Delsarte–Yudin and Cohn–Woo three-point bounds for 25 particles on the sphere S⁷ with the Riesz repulsion 1/r¹²

N = 25 classical particles lie on the unit sphere in ℝ⁸, and r is the chord between two. The energy E sums 1/r¹² over all 300 pairs, and E₀ is its minimum.

Bounds are rounded outwards (lower ones down, upper ones up). The percentages that pairs and triples leave or close come from the printed bounds.

With t = x·y = 1 − r²/2, a pair has f(t) = 1/(2 − 2t)⁶. The zonal polynomials of S⁷ are P₁ = t, P₂ = (8t² − 1)/7, P₃ = (10t³ − 3t)/7, P₄ = (40t⁴ − 20t² + 1)/21, … By the addition theorem, each structure factor S_k = 1 + (2/25) Σ_pairs P_k(t) is a sum of squares. For h = Σ c_k P_k,
E = 312.5 c₀ − 12.5 h(1) + Σ_pairs (f − h) + 12.5 Σ_(k≥1) c_k S_k,
so E₀ ≥ 312.5 c₀ − 12.5 h(1) if h ≤ f and c₁, c₂, … ≥ 0.

Where should h touch f? The uniform moments are ⟨t^j⟩ = 0, 1/8, 0, 3/80, … If S₁ to S_m vanished, a particle's 24 partners would have Σ t^j = 25⟨t^j⟩ − 1 = −1, 17/8, −1, −1/16, … up to j = m. Rule m, the Gauss or Radau quadrature for these sums, puts w partners at each root t of a polynomial. As f's derivatives are nonnegative, its Hermite interpolant there is an h ≤ f. Each has c_k ≥ 0, and proves E₀ ≥ 12.5 Σ w f. The last column is the rule's own 1 + Σ w P_(m+1)(t), which no real configuration can make negative. All entries are calculated from the unrounded t and w.
m | polynomial | t (w) | f(t) | lower bound | S_(m+1)
1 | 24t + 1 | −1/24 (24) | 0.01223 | 3.66 | −2.4
2 | (t + 1)(184t − 9) | −1 (2.07), 0.049 (21.93) | 0.0002441, 0.02111 | 5.79 | −1.5
3 | 128t² + 56t − 9 | −9/16 (5.82), 1/8 (18.18) | 0.001074, 0.03482 | 7.990 | 1.2
At m = 4, the rule has a root outside (−1, 1). Rule 3 has S₅ = 1.8, S₆ = 0.72, S₇ = 0.65, S₈ = 1.2, S₉ = 1.1, and nothing negative up to k = 16, so by duality those degrees add nothing.

For an explicit h of degree 3, round the nodes to −0.6, −0.6, 0.1, 0.1 (doubled where h is tangent). Calculated unrounded and shown to 4 decimals, f's divided differences are
order 0: 0.0009, 0.0009, 0.0294, 0.0294
order 1: 0.0035, 0.0407, 0.196
order 2: 0.0531, 0.2219
order 3: 0.2411
h = 0.0009 + 0.0035(t + 0.6) + 0.0531(t + 0.6)² + 0.2411(t + 0.6)²(t − 0.1)
= 0.0135 + 0.1251t + 0.3184t² + 0.2411t³
= 0.0533 + 0.1974 P₁ + 0.2786 P₂ + 0.1688 P₃.
Here f − h = (t + 0.6)²(t − 0.1)² f⁽⁴⁾(ξ)/24 ≥ 0, h(1) = 0.6981 and E₀ ≥ 7.9.

Could real particles follow rule 3? Call its shells A, B. The polynomials ℓ_a = Σ ℓ_ak P_k that are 1 on shell a and 0 on the others are 0.1818 − 1.4545 P₁, 0.8182 + 1.4545 P₁. Sums of their products would be uniform averages, so a pair in shell c, at t, would carry 25 Σ ℓ_ak ℓ_bk P_k(t)/n_k − ℓ_a(1)δ_bc − ℓ_b(1)δ_ac triangles with the other sides a and b, where n_k = 1, 8 counts harmonics. The table uses the unrounded t and ℓ.
ab on c | Gram determinant | count
AA on A | −0.305 | −0.347
AB on A | 0.431 | 5.165
BB on A | 0.635 | 13.017
AA on B | 0.431 | 1.653
AB on B | 0.635 | 4.165
BB on B | 0.957 | 13.017
The count is negative for AA on A. About one particle, each of its B partners would see others at azimuthal cosines −0.587 (×4.165), 0.111 (×13.017), so (from the unrounded values) their structure factors on S⁶ would start 0, 0, 0.26, 1.3, 1.71, 0.65.

For three distinct particles x, y, z let u = x·y, v = x·z, p = y·z − uv and q = (1 − u²)(1 − v²). The zonal polynomials of the azimuths about x become Q₀ = 1, Q₁ = p, Q₂ = (7p² − q)/6, Q₃ = (3p³ − pq)/2, Q₄ = (33p⁴ − 18p²q + q²)/16, Q₅ = (143p⁵ − 110p³q + 15pq²)/48, … Averaged over triples, M_k[i, j] = 23⟨u^i v^j Q_k⟩ + ⟨u^(i+j) (1 − u²)^k⟩ is positive semidefinite, by the same addition theorem, and the Gram determinant requires q ≥ p². A semidefinite program adds this up to total degree D, and interval arithmetic verifies its bound.
D | moments | nearest shells t (w) with w > 0.06, uncertified | lower bound | seconds
6 | 22 | −1 (0.1), −0.55 (5.6), −0.09 (1.2), 0.13 (17.1) | 8.157 | 0.1
8 | 40 | −0.52 (6.6), 0.14 (17.4) | 8.496 | 1.0
10 | 66 | −0.52 (6.6), 0.14 (17.4) | no gain | 0.8
12 | 101 | −0.52 (6.6), 0.14 (17.4) | no gain | 2.1

The best of 1000 numerical descents has, numerically, 4 kinds of site (12 + 8 + 4 + 1), with t from −0.704 to 0.201. Its verified energy gives 8.496 ≤ E₀ ≤ 8.950. Pairs alone leave 11% of the upper bound. Triples close 17.4% of that at D = 6, 52.7% at D = 8, 52.7% at D = 10 and 52.7% at D = 12, leaving 5.1%.

At D = 8 the gain over pairs (uncertified) falls to 49% without M₀ and 34% without M₁. It stays above 95% without any one of q ≥ p², M₂, M₃ and M₄. At D = 10, S₁ to S₅ are 0, 0, 0.17, 1.0, 1.8 in the relaxed optimum (where 0 means under 10⁻⁴) and 0.00016, 0.024, 0.16, 1.1, 1.6 in the trial. On the trial, the certificate's slack comes from penalized triangles (49%), pairs off the contacts (27%), M₂ (12%), M₁ (9%) and smaller terms (3%). No pair's slack can exceed the gap, so interval bounds on it show that a ground state has every r ≥ 0.87.